Necessary and sufficient conditions for the well r³e^(−r) to bind

In the continuum in three dimensions, H = −∇² − g v(r) (ħ = 1, mass ½), with v(r) = r³e^(−r). For angular momenta ℓ = 0, 1, 2, 3, 4, 6 and 8, bound the coupling at which the first bound state appears.

Bounds and their coefficients are rounded outwards (lower bounds down, sufficient couplings up). The table of lower bounds and the errors come from the printed numbers.

With t = ln r and λ = ℓ + ½, a sector binds exactly when some w(t), which stands for √r times the radial function, has ∫(w′² + λ²w²) dt < g∫q w² dt, where q = r²v. Hölder's inequality and the sharp Sobolev inequality on the line then require g^p I(p) ≥ C(2λ)^(2p−1), with I(p) = ∫q^p dt and C = p^p Γ(p)²/((p − 1)^(p−1) Γ(2p)) (Glaser–Martin–Grosse–Thirring). p = 1 is Bargmann's condition.

I(1) = ∫ r⁴e^(−r) dr = 24, so g ≥ λ/12
I(5/4) = ∫ r^(21/4) e^(−5r/4) dr ≈ 45.8308, so g ≥ 0.12090λ^(6/5)
I(3/2) = ∫ r^(13/2) e^(−3r/2) dr = 5005√6 √π/243 ≈ 89.4228, so g ≥ 0.12770λ^(4/3)
I(2) = ∫ r⁹e^(−2r) dr = 2835/8 = 354.375, so g ≥ 0.12267λ^(3/2)
I(3) = ∫ r¹⁴e^(−3r) dr = 358758400/59049 ≈ 6075.61, so g ≥ 0.10582λ^(5/3)
I(4) = ∫ r¹⁹e^(−4r) dr ≈ 110635.6, so g ≥ 0.094084λ^(7/4)
I(6) = ∫ r²⁹e^(−6r) dr ≈ 3.99946×10⁷, so g ≥ 0.080679λ^(11/6)
p → ∞ is Hardy's bound. q peaks at r ≈ 5.00, where dq/dr = r⁴(5 − r)e^(−r) vanishes, and q ≤ 81845/3887 gives g ≥ 0.047492λ².

The resulting lower bounds on g are:
ℓ | p = 1 | 5/4 | 3/2 | 2 | 3 | 4 | 6 | ∞
0 | 0.0416 | 0.05262 | 0.0506 | 0.0433 | 0.0333 | 0.0279 | 0.0226 | 0.0118
1 | 0.125 | 0.196 | 0.2192 | 0.2253 | 0.207 | 0.191 | 0.169 | 0.106
2 | 0.208 | 0.363 | 0.433 | 0.4848 | 0.4873 | 0.467 | 0.432 | 0.296
3 | 0.291 | 0.543 | 0.678 | 0.803 | 0.8537 | 0.842 | 0.802 | 0.581
4 | 0.375 | 0.734 | 0.948 | 1.17 | 1.297 | 1.3080 | 1.271 | 0.961
6 | 0.541 | 1.14 | 1.54 | 2.03 | 2.39 | 2.489 | 2.495 | 2.00
8 | 0.708 | 1.57 | 2.21 | 3.03 | 3.74 | 3.98 | 4.0803 | 3.43

Martin's s-wave condition is g² ∫v dr ∫r²v dr ≥ 1. Here ∫v dr = 6 and ∫r²v dr = 120, so g ≥ 0.0372.

Any trial w gives a sufficient coupling, the left side's integral over the right's. Calogero's has a kink at r = R, and the Sobolev optimizers are smooth.
ℓ = 0: √min(r/R, R/r) with R = 4.7 gives 1/17.198, or 0.0582. √sech(ln(r/4.6)) gives (3π/8)/21.9027, or 0.0538.
ℓ = 1: min(r/R, R/r)^(3/2) with R = 4.8 gives 3/10.444, or 0.288. sech(3 ln(r/4.7)/2) gives 4/17.6006, or 0.22727.
ℓ = 2: min(r/R, R/r)^(5/2) with R = 4.9 gives 5/7.2894, or 0.686. sech²(5 ln(r/4.8)/4) gives 8/16.0483, or 0.4985.
ℓ = 3: min(r/R, R/r)^(7/2) with R = 4.9 gives 7/5.5305, or 1.266. sech²(7 ln(r/4.8)/4) gives (56/5)/13.0922, or 0.85548.
ℓ = 4: min(r/R, R/r)^(9/2) with R = 4.9 gives 9/4.4304, or 2.04. sech³(3 ln(r/4.9)/2) gives (576/35)/12.5377, or 1.3127.
ℓ = 6: min(r/R, R/r)^(13/2) with R = 5 gives 13/3.1507, or 4.13. sech⁵(13 ln(r/4.9)/10) gives (6656/231)/11.4457, or 2.518.
ℓ = 8: min(r/R, R/r)^(17/2) with R = 5 gives 17/2.4363, or 6.98. sech⁵(17 ln(r/4.9)/10) gives (8704/231)/9.22828, or 4.08307.

A validated node count gives the true thresholds, and relative errors are measured from the middle of its interval. The table has them for the better upper bound and for the best finite p above. Its last columns share out the latter's loss, unless that is negligible, between the two inequalities, in the true state (uncertified).
ℓ | between | upper bound's error | p | its error | Hölder's share | Sobolev's
0 | 0.052774 and 0.052775 | 1.9% | 5/4 | 0.29% | 80% | 20%
1 | 0.226686 and 0.226687 | 0.26% | 2 | 0.61% | 73% | 27%
2 | 0.49374 and 0.49375 | 0.96% | 3 | 1.3% | 61% | 39%
3 | 0.854956 and 0.854957 | 0.061% | 3 | 0.15% | 76% | 24%
4 | 1.31073 and 1.31074 | 0.15% | 4 | 0.21% | 64% | 36%
6 | 2.5066 and 2.5067 | 0.45% | 6 | 0.46% | 55% | 45%
8 | 4.082070 and 4.082071 | 0.024% | 6 | 0.043% | 68% | 32%